Bazley's bounds for two particles on a sphere around a magnetic monopole, with van der Waals repulsion

Two charged particles on a sphere that is pierced evenly by six flux quanta have H = ½(π₁² + π₂²) + V, with V = 30/r⁶ along the chord r, for unit radius. The π are kinetic momenta, every Landau level is kept, and there is no Zeeman term. E is the lowest level with total angular momentum 0, whose states are spatially symmetric.

Bounds are rounded outwards (lower ones down, upper ones up). Gaps come from the printed numbers.

Write the state as f(r) times the free state in the lowest Landau level. On f, H = 3 + K + V, and means ⟨…⟩ have the weight r¹³ on [0, 2]. Here Krᵏ = ¼k(k + 14) rᵏ − k(k + 12) rᵏ⁻², so Kr² = −28 + 8r². ⟨Krᵏ⟩ = 0 gives ⟨r⁻⁶⟩ = 7/256, ⟨r⁻⁴⟩ = 7/80, ⟨r⁻²⟩ = 7/24, ⟨r²⟩ = 7/2, ⟨r⁴⟩ = 112/9, ⟨r⁶⟩ = 224/5, ⟨r⁸⟩ = 1792/11 and ⟨r¹⁰⟩ = 1792/3.

K has eigenfunctions f₀ = 1 and f₁ = 1 − (2/7)r², at 0 and 8, and ⟨f₁²⟩ = ⟨1 − (4/7)r² + (4/49)r⁴⟩ = 1 − 2 + 64/63 = 1/63. If P projects on the first n, Schwarz's inequality gives Bazley's V ≥ P(PV⁻¹P)⁻¹P. K plus this smaller operator is an n × n matrix with all other levels untouched, so its levels are lower bounds. V⁻¹ = r⁶/30 needs
⟨f₀|r⁶|f₀⟩ = ⟨r⁶⟩ = 224/5
⟨f₀|r⁶|f₁⟩ = ⟨r⁶ − (2/7)r⁸⟩ = 224/5 − 512/11 = −96/55
⟨f₁|r⁶|f₁⟩ = ⟨r⁶ − (4/7)r⁸ + (4/49)r¹⁰⟩ = 224/5 − 1024/11 + 1024/21 = 544/1155.
Normalized, V⁻¹ ≈ [[1.493, −0.4618], [−0.4618, 0.9891]], which is inverted before rounding.
n = 1 gives the level 30/(224/5) ≈ 0.670 < 8, so E − 3 ≥ 0.669.
For n = 2, inverting and adding K gives [[0.7826, 0.3654], [0.3654, 9.1816]], with lowest eigenvalue 4.9821 − √(4.1995² + 0.3654²) ≈ 0.767 < 18, so E − 3 ≥ 0.766.

From above, ⟨1/r⁶ − (2/7)/r⁴⟩ = 7/256 − 1/40 = 3/1280 and ⟨1/r⁶ − (4/7)/r⁴ + (4/49)/r²⟩ = 7/256 − 1/20 + 1/42 = 31/26880 give the Ritz matrix [[0.820, 0.558], [0.558, 10.180]], with lowest eigenvalue 5.5 − √(4.68² + 0.558²) ≈ 0.787. Here are the bounds on E − 3, with gaps relative to V's shift of this level, about 0.783.
n | lower | upper | gap
1 | 0.669 | 0.821 | 19%
2 | 0.766 | 0.788 | 2.8%
4 | 0.78276 | 0.78312 | 0.046%
8 | 0.7830689 | 0.7830715 | 0.00033%
16 | 0.7830705898 | 0.7830705915 | 2.2×10⁻⁷%
Altogether 3.7830705898 ≤ E ≤ 3.7830705915.